The zero-point energy of springs on an infinite decorated chain of three sites per cell

Each site has a position x and a momentum p = −i∂/∂x. H is the sum of h over all shifts of the site numbers by multiples of 3. Enclose the ground-state energy per cell, e₀, for
  (a) 2h = p₁² + p₂² + p₃² + 3x₁² + x₂² + 4x₃² + (x₁ − x₃)² + (x₂ − x₃)² + (x₂ − x₄)² + (x₂ − x₅)² + (x₃ − x₆)²
  (b) 2h = p₁² + p₂² + p₃² + x₁² + 2x₂² + x₃² + 2(x₁ − x₃)² + 3(x₂ − x₃)² + 3(x₂ − x₄)² + 2(x₂ − x₅)² + 3(x₃ − x₆)²

Bounds are rounded outwards (lower ones down, upper ones up), and the rounded matrix W has its diagonal lowered where the proof needs it. Percentages come from the rounded numbers as printed.

(a) The potential is xᵀKx/2, with K = {K₁₁ = 5, K₁₃ = −1, K₂₂ = 5, K₂₃ = −1, K₂₄ = −1, K₂₅ = −1, K₃₃ = 8, K₃₆ = −1}, symmetric and periodic, with traces taken per cell. Dropping the springs gives e₀ ≥ 3/2 + √3/2 ≥ 2.3660, and a product of Gaussians gives e₀ ≤ ½Σ√Kᵢᵢ = √2 + √5 ≤ 3.6503. The exact answer is ½ tr √K, so let W be a rounded, symmetric √K. With A = ∇ + Wx and R = K − W², 2H = A†·A + ΣWᵢᵢ + xᵀRx. If R is diagonally dominant then R ⪰ 0, and ½ tr W is a lower bound. The energy of the state exp(−xᵀWx/2) exceeds that by ¼ tr(RW⁻¹), which is at most (tr R)/(4w) if W ⪰ w > 0.

Take W = {W₁₁ = 2.1, W₁₃ = −0.2, W₂₂ = 1.9, W₂₃ = −0.2, W₂₄ = −0.2, W₂₅ = −0.2, W₃₃ = 2.6, W₃₆ = −0.2}.
Then R = {R₁₁ = 0.51, R₁₂ = −0.08, R₁₃ = −0.06, R₁₆ = −0.04, R₂₂ = 1.23, R₂₃ = −0.1, R₂₄ = −0.2, R₂₅ = −0.24, R₂₆ = −0.12, R₂₇ = −0.04, R₂₈ = −0.04, R₃₃ = 1.08, R₃₄ = −0.08, R₃₅ = −0.08, R₃₆ = 0.04, R₃₉ = −0.04}, whose diagonal dominates by 0.01, 0.05, 0.44. So e₀ ≥ 3.3. Gershgorin's discs give w = 1.1, and e₀ ≤ 3.3 + 2.82/(4·1.1) = 867/220 ≤ 3.9410, which does not improve on the earlier upper bound.

Take W = {W₁₁ = 2.16, W₁₂ = −0.02, W₁₃ = −0.2, W₂₂ = 2.1, W₂₃ = −0.2, W₂₄ = −0.24, W₂₅ = −0.24, W₂₆ = −0.02, W₂₇ = −0.02, W₂₈ = −0.02, W₃₃ = 2.72, W₃₄ = −0.02, W₃₅ = −0.02, W₃₆ = −0.18}.
Then R = {R₁₁ = 0.2356, R₁₂ = −0.0132, R₁₃ = −0.0364, R₁₄ = −0.0136, R₁₅ = −0.0136, R₁₆ = −0.0364, R₁₇ = −0.0004, R₁₈ = −0.0004, R₂₂ = 0.3748, R₂₃ = −0.0616, R₂₄ = 0.0048, R₂₅ = −0.0192, R₂₆ = −0.0364, R₂₇ = 0.0268, R₂₈ = 0.0256, R₂₉ = −0.0164, R₂,₁₀ = −0.0096, R₂,₁₁ = −0.0096, R₂,₁₂ = −0.0004, R₂,₁₃ = −0.0004, R₂,₁₄ = −0.0004, R₃₃ = 0.4556, R₃₄ = 0.0128, R₃₅ = 0.0116, R₃₆ = −0.0328, R₃₇ = −0.0124, R₃₈ = −0.0124, R₃₉ = −0.0328, R₃,₁₀ = −0.0004, R₃,₁₁ = −0.0004}, whose diagonal dominates by 0.0404, 0.0572, 0.0868. So e₀ ≥ 3.49. Gershgorin's discs give w = 1.06, and e₀ ≤ 3.49 + 1.066/(4·1.06) ≤ 3.7415, which does not improve on the earlier upper bound.

Hence 3.49 ≤ e₀ ≤ 3.6503, a gap of 12% of the upper bound on what the springs add (3.6503 − 2.366 = 1.2843). Numerically (uncertified) e₀ ≈ 3.6028, so the lower bound has 70% of the slack.

(b) Now K = {K₁₁ = 6, K₁₃ = −2, K₂₂ = 12, K₂₃ = −3, K₂₄ = −3, K₂₅ = −2, K₃₃ = 12, K₃₆ = −3}. Without springs, e₀ ≥ 1 + √2/2 ≥ 1.7071, and a product of Gaussians gives e₀ ≤ ½Σ√Kᵢᵢ = 2√3 + √6/2 ≤ 4.6889.

Keeping only the diagonal and the bonds, take W = {W₁₁ = 1.9, W₁₃ = −0.4, W₂₂ = 2.9, W₂₃ = −0.5, W₂₄ = −0.5, W₂₅ = −0.3, W₃₃ = 2.9, W₃₆ = −0.5}.
Then R = {R₁₁ = 1.98, R₁₂ = −0.35, R₁₃ = −0.08, R₁₆ = −0.2, R₂₂ = 2.91, R₂₃ = −0.1, R₂₄ = −0.6, R₂₅ = −0.26, R₂₆ = −0.6, R₂₇ = −0.15, R₂₈ = −0.09, R₃₃ = 2.68, R₃₄ = −0.45, R₃₅ = −0.4, R₃₆ = −0.1, R₃₉ = −0.25}, whose diagonal dominates by 0.15, 0.01, 0.15. So e₀ ≥ 3.85. Gershgorin's discs give w = 1, and e₀ ≤ 3.85 + 7.57/(4·1) = 5.7425, which does not improve on the earlier upper bound.

Keeping only the entries with |i − j| ≤ 6, take W = {W₁₁ = 2.2, W₁₂ = −0.06, W₁₃ = −0.38, W₁₄ = −0.02, W₁₅ = −0.02, W₁₆ = −0.04, W₂₂ = 3.18, W₂₃ = −0.48, W₂₄ = −0.54, W₂₅ = −0.32, W₂₆ = −0.1, W₂₇ = −0.04, W₂₈ = −0.02, W₃₃ = 3.18, W₃₄ = −0.08, W₃₅ = −0.06, W₃₆ = −0.48, W₃₇ = −0.02, W₃₈ = −0.02, W₃₉ = −0.04}.
Then R = {R₁₁ = 0.7092, R₁₂ = −0.06, R₁₃ = −0.1004, R₁₄ = −0.0144, R₁₅ = 0.0328, R₁₆ = 0.0064, R₁₇ = −0.0244, R₁₈ = −0.018, R₁₉ = −0.0372, R₁,₁₀ = −0.0016, R₁,₁₁ = −0.0012, R₁,₁₂ = −0.0016, R₂₂ = 1.1404, R₂₃ = −0.144, R₂₄ = −0.2068, R₂₅ = −0.1108, R₂₆ = 0.0376, R₂₇ = 0.0128, R₂₈ = −0.004, R₂₉ = −0.1456, R₂,₁₀ = −0.0264, R₂,₁₁ = −0.0156, R₂,₁₂ = −0.0076, R₂,₁₃ = −0.0008, R₂,₁₄ = −0.0004, R₃₃ = 1.0264, R₃₄ = −0.0384, R₃₅ = −0.0476, R₃₆ = −0.1108, R₃₇ = −0.0004, R₃₈ = 0.0476, R₃₉ = −0.0024, R₃,₁₀ = −0.0264, R₃,₁₁ = −0.02, R₃,₁₂ = −0.0412, R₃,₁₃ = −0.0016, R₃,₁₄ = −0.0012, R₃,₁₅ = −0.0016}, whose diagonal dominates by 0.0572, 0.0688, 0.0508. So e₀ ≥ 4.28. Gershgorin's discs give w = 0.96, and e₀ ≤ 4.28 + 2.876/(4·0.96) ≤ 5.0290, which does not improve on the earlier upper bound.

Hence 4.28 ≤ e₀ ≤ 4.6889, a gap of 14% of the upper bound on what the springs add (4.6889 − 1.7071 = 2.9818). Numerically e₀ ≈ 4.5245, so the lower bound has 60% of the slack.